Charge transfer with four strictly correlated electrons on 10 sites of a face-centred cubic lattice

A finite lattice model has four electrons, at most one per site. With coordinates in units of 1/√2, the sites are A (1,1,0), B (0,2,0), C (1,0,1), D (0,1,1), E (2,1,1), F (1,2,1), G (0,0,2), H (2,0,2), J (1,1,2), K (0,2,2). The Coulomb pair energy 36/r is rounded to w = 36, 25, 21, 18, 15 at squared distances r² = 1, 2, 3, 4, 6. For 0 ≤ x ≤ 0.5 the mean occupations are ρ = A 0.25, B 0.2 + x, C 0.45, D 0.45, E 0.25, F 0.2 + x, G 1 − x, H 0.35, J 0.5 − x, K 0.35. A plan is a mixture of configurations (lists of occupied sites) with these means, and V(x) is the least mean repulsion of any plan.

The pair energies are
   B  C  D  E  F  G  H  J  K
A 36 36 36 36 36 21 21 25 21
B    21 36 21 36 18 15 21 25
C       36 36 25 36 36 36 21
D          25 36 36 21 36 36
E             36 21 36 36 21
F                21 21 36 36
G                   25 36 25
H                      36 18
J                         36

Lower bounds. For a potential u on the sites, let c be the least of repulsion minus summed u over the 210 configurations. Averaging over a plan gives V(x) ≥ c + Σ u_i ρ_i(x), a line of slope u_B + u_F − u_G − u_J. Each u below is optimal at the stated x, and a configuration that attains c is in brackets.
1. At x = 0, u = (19, 0, 45, 48, 19, 22, 37, 16, 49, 22) has c = 160 − 123 = 37 (ACGK) and Σuρ = 130.55 − 64x, so V ≥ 167.55 − 64x.
2. At x = 0.5, u = (24, 18, 25, 44, 17, 36, 11, 0, 29, 18) has c = 171 − 104 = 67 (ADFH) and Σuρ = 83.9 + 14x, so V ≥ 150.9 + 14x.
3. Lines 1 and 2 cross at x ≈ 0.21, where u = (17, 3, 29, 35, 14, 20, 17, 0, 31, 9) has c = 160 − 72 = 88 (ACGK) and Σuρ = 76.8 − 25x, so V ≥ 164.8 − 25x.
4. Lines 1 and 3 cross at x ≈ 0.07, where u = (18, 0, 33, 37, 18, 21, 22, 4, 37, 11) has c = 160 − 84 = 76 (ACGK) and Σuρ = 90.45 − 38x, so V ≥ 166.45 − 38x.
5. Lines 2 and 3 cross at x ≈ 0.36, where u = (20, 6, 26, 35, 15, 24, 12, 0, 30, 9) has c = 157 − 68 = 89 (ABGJ) and Σuρ = 72.35 − 12x, so V ≥ 161.35 − 12x.
6. Lines 1 and 4 cross at x ≈ 0.04, where u = (18, 0, 40, 44, 18, 21, 29, 11, 44, 18) has c = 160 − 105 = 55 (ACGK) and Σuρ = 112.15 − 52x, so V ≥ 167.15 − 52x.
7. Lines 3 and 4 cross at x ≈ 0.13, where u = (17, 2, 29, 36, 14, 20, 18, 0, 33, 10) has c = 160 − 74 = 86 (ACGK) and Σuρ = 79.4 − 29x, so V ≥ 165.4 − 29x.
8. Lines 3 and 5 cross at x ≈ 0.27, where u = (17, 2, 27, 32, 14, 20, 12, 0, 29, 6) has c = 175 − 79 = 96 (ACJK) and Σuρ = 67.3 − 19x, so V ≥ 163.3 − 19x.
9. Lines 2 and 5 cross at x ≈ 0.40, where u = (20, 14, 23, 40, 15, 32, 9, 0, 27, 14) has c = 171 − 92 = 79 (ADFH) and Σuρ = 73.7 + 10x, so V ≥ 152.7 + 10x.
10. Lines 5 and 8 cross at x ≈ 0.28, where u = (19, 5, 26, 34, 14, 22, 12, 0, 29, 8) has c = 157 − 65 = 92 (ABGJ) and Σuρ = 69.95 − 14x, so V ≥ 161.95 − 14x.
11. Lines 5 and 9 cross at x ≈ 0.39, where u = (20, 9, 23, 35, 15, 27, 9, 0, 27, 9) has c = 171 − 82 = 89 (ADFH) and Σuρ = 67.7, so V ≥ 156.7.
12. Lines 8 and 10 cross at x = 0.27, where u = (18, 4, 26, 33, 14, 21, 12, 0, 29, 7) has c = 157 − 63 = 94 (ABGJ) and Σuρ = 68.5 − 16x, so V ≥ 162.5 − 16x.

Upper bounds. At both ends, and wherever the highest line changes, a plan attains it:
x = 0: 0.2 BCGJ + 0.2 DFGH + 0.15 AGHK + 0.15 CEGK + 0.1 ADGJ + 0.1 DEGJ + 0.05 CDGJ + 0.05 CGJK costs 0.2·168 + 0.2·160 + 0.15·131 + 0.15·160 + 0.1·190 + 0.1·190 + 0.05·216 + 0.05·190 = 167.55.
Lines 1 and 6, x = 0.4/12 = 1/30: 7/30 BCGJ + 7/30 DFGH + 11/60 CEGK + 7/60 ADGJ + 1/12 AGHK + 1/15 DEGJ + 0.05 AGJK + 1/30 CDHK costs (7/30)·168 + (7/30)·160 + (11/60)·160 + (7/60)·190 + (1/12)·131 + (1/15)·190 + 0.05·164 + (1/30)·168 = 1985/12.
Lines 6 and 4, x = 0.7/14 = 0.05: 0.25 BCGJ + 0.25 DFGH + 0.15 CEGK + 0.1 ADGJ + 0.1 AGHK + 0.05 ACJK + 0.05 DEGJ + 0.05 DEGK costs 0.25·168 + 0.25·160 + 0.15·160 + 0.1·190 + 0.1·131 + 0.05·175 + 0.05·190 + 0.05·164 = 164.55.
Lines 4 and 7, x = 1.05/9 = 7/60: 19/60 BCGJ + 19/60 DFGH + 2/15 AEGK + 1/15 CDEK + 0.05 ACJK + 0.05 DEGK + 1/30 AGHK + 1/60 ACGK + 1/60 ADGJ costs (19/60)·168 + (19/60)·160 + (2/15)·145 + (1/15)·175 + 0.05·175 + 0.05·164 + (1/30)·131 + (1/60)·160 + (1/60)·190 = 9721/60.
Lines 7 and 3, x = 0.6/4 = 0.15: 0.35 DFGH + 0.25 BCGJ + 0.2 AEGK + 0.05 ACGK + 0.05 BCDJ + 0.05 BCJK + 0.05 CDEK costs 0.35·160 + 0.25·168 + 0.2·145 + 0.05·160 + 0.05·186 + 0.05·160 + 0.05·175 = 161.05.
Lines 3 and 8, x = 1.5/6 = 0.25: 0.25 DFGH + 0.2 BCFG + 0.15 AEGK + 0.15 BCDJ + 0.1 AGHK + 0.05 BCJK + 0.05 BEGJ + 0.05 CDEK costs 0.25·160 + 0.2·157 + 0.15·145 + 0.15·186 + 0.1·131 + 0.05·160 + 0.05·153 + 0.05·175 = 158.55.
Lines 8 and 12, x = 0.8/3 = 4/15: 17/60 DFGH + 11/60 AEGK + 11/60 BCFG + 1/6 BCDJ + 1/15 AGHK + 0.05 BCEK + 0.05 BCJK + 1/60 BEGJ costs (17/60)·160 + (11/60)·145 + (11/60)·157 + (1/6)·186 + (1/15)·131 + 0.05·145 + 0.05·160 + (1/60)·153 = 4747/30.
Lines 12 and 10, x = 0.55/2 = 0.275: 0.3 DFGH + 0.175 AEGK + 0.175 BCFG + 0.15 BCDJ + 0.075 BCEK + 0.05 AGHK + 0.05 BCJK + 0.025 ABGJ costs 0.3·160 + 0.175·145 + 0.175·157 + 0.15·186 + 0.075·145 + 0.05·131 + 0.05·160 + 0.025·157 = 158.1.
Lines 10 and 5, x = 0.6/2 = 0.3: 0.3 DFGH + 0.2 BCFG + 0.15 AEGK + 0.1 BCDJ + 0.1 BCEK + 0.05 ABGJ + 0.05 ADHK + 0.05 BCJK costs 0.3·160 + 0.2·157 + 0.15·145 + 0.1·186 + 0.1·145 + 0.05·157 + 0.05·153 + 0.05·160 = 157.75.
Lines 5 and 11, x = 4.65/12 = 0.3875: 0.35 BCFG + 0.225 ADHK + 0.1 DFGH + 0.075 BEGK + 0.0625 BDEJ + 0.0625 DEFG + 0.05 BCEK + 0.05 BCFJ + 0.025 AFGH costs 0.35·157 + 0.225·153 + 0.1·160 + 0.075·131 + 0.0625·175 + 0.0625·175 + 0.05·145 + 0.05·175 + 0.025·145 = 156.7.
Lines 11 and 9, x = 4/10 = 0.4: 0.35 BCFG + 0.2 ADHK + 0.1 BEGK + 0.1 DFGH + 0.05 ADFH + 0.05 BCEK + 0.05 BCFJ + 0.05 BDEJ + 0.05 DEFG costs 0.35·157 + 0.2·153 + 0.1·131 + 0.1·160 + 0.05·171 + 0.05·145 + 0.05·175 + 0.05·175 + 0.05·175 = 156.7.
Lines 9 and 2, x = 1.8/4 = 0.45: 0.35 BCFG + 0.2 ADHK + 0.1 BDFH + 0.1 BEGK + 0.1 DEFG + 0.05 ADFH + 0.05 BCEK + 0.05 BCFJ costs 0.35·157 + 0.2·153 + 0.1·165 + 0.1·131 + 0.1·175 + 0.05·171 + 0.05·145 + 0.05·175 = 157.2.
x = 0.5: 0.35 BCFG + 0.15 ADFH + 0.1 ADHK + 0.1 BDFH + 0.1 BEGK + 0.05 BCEK + 0.05 BCFK + 0.05 BDEK + 0.05 DEFG costs 0.35·157 + 0.15·171 + 0.1·153 + 0.1·165 + 0.1·131 + 0.05·145 + 0.05·164 + 0.05·164 + 0.05·175 = 157.9.
Mixing neighbouring plans attains it in between, so V is exact throughout. Its greatest sag below its end-to-end chord is 4.18, and relative to that the largest gap was 133% with 2 lines, 28% with 3 or 4, 4.6% with 5 to 8, 1.6% with 9 or 10 and 0.24% with 11.

At a kink two potentials are optimal, so their difference stops a combination of counts n from fluctuating:
x | slope | in every optimal plan
1/30 | −64 → −52 | 5n(B) + 4n(AEF) + n(DK) − 3n(G) = 2
0.05 | −52 → −38 | n(ABEF) = 1
7/60 | −38 → −29 | 2n(B) + n(ADFK) = 2
0.15 | −29 → −25 | n(B) − n(DGK) − 2n(J) = −2, and also n(DGJK) = 2
0.25 | −25 → −19 | 5n(G) + 3n(DK) + 2n(CJ) + n(B) = 8
4/15 | −19 → −16 | 2n(B) + n(ADFK) − n(C) = 2
0.275 | −16 → −14 | n(ABDFK) = 2
0.3 | −14 → −12 | n(F) − n(CGH) = −1
0.3875 | −12 → 0 | n(BF) − n(CGJ) = 0
0.4 | 0 → 10 | n(BDFK) = 2
0.45 | 10 → 14 | 2n(H) + n(CEGJ) = 2
For any bias b between −52 and −38, V(x) − bx is least at x = 0.05.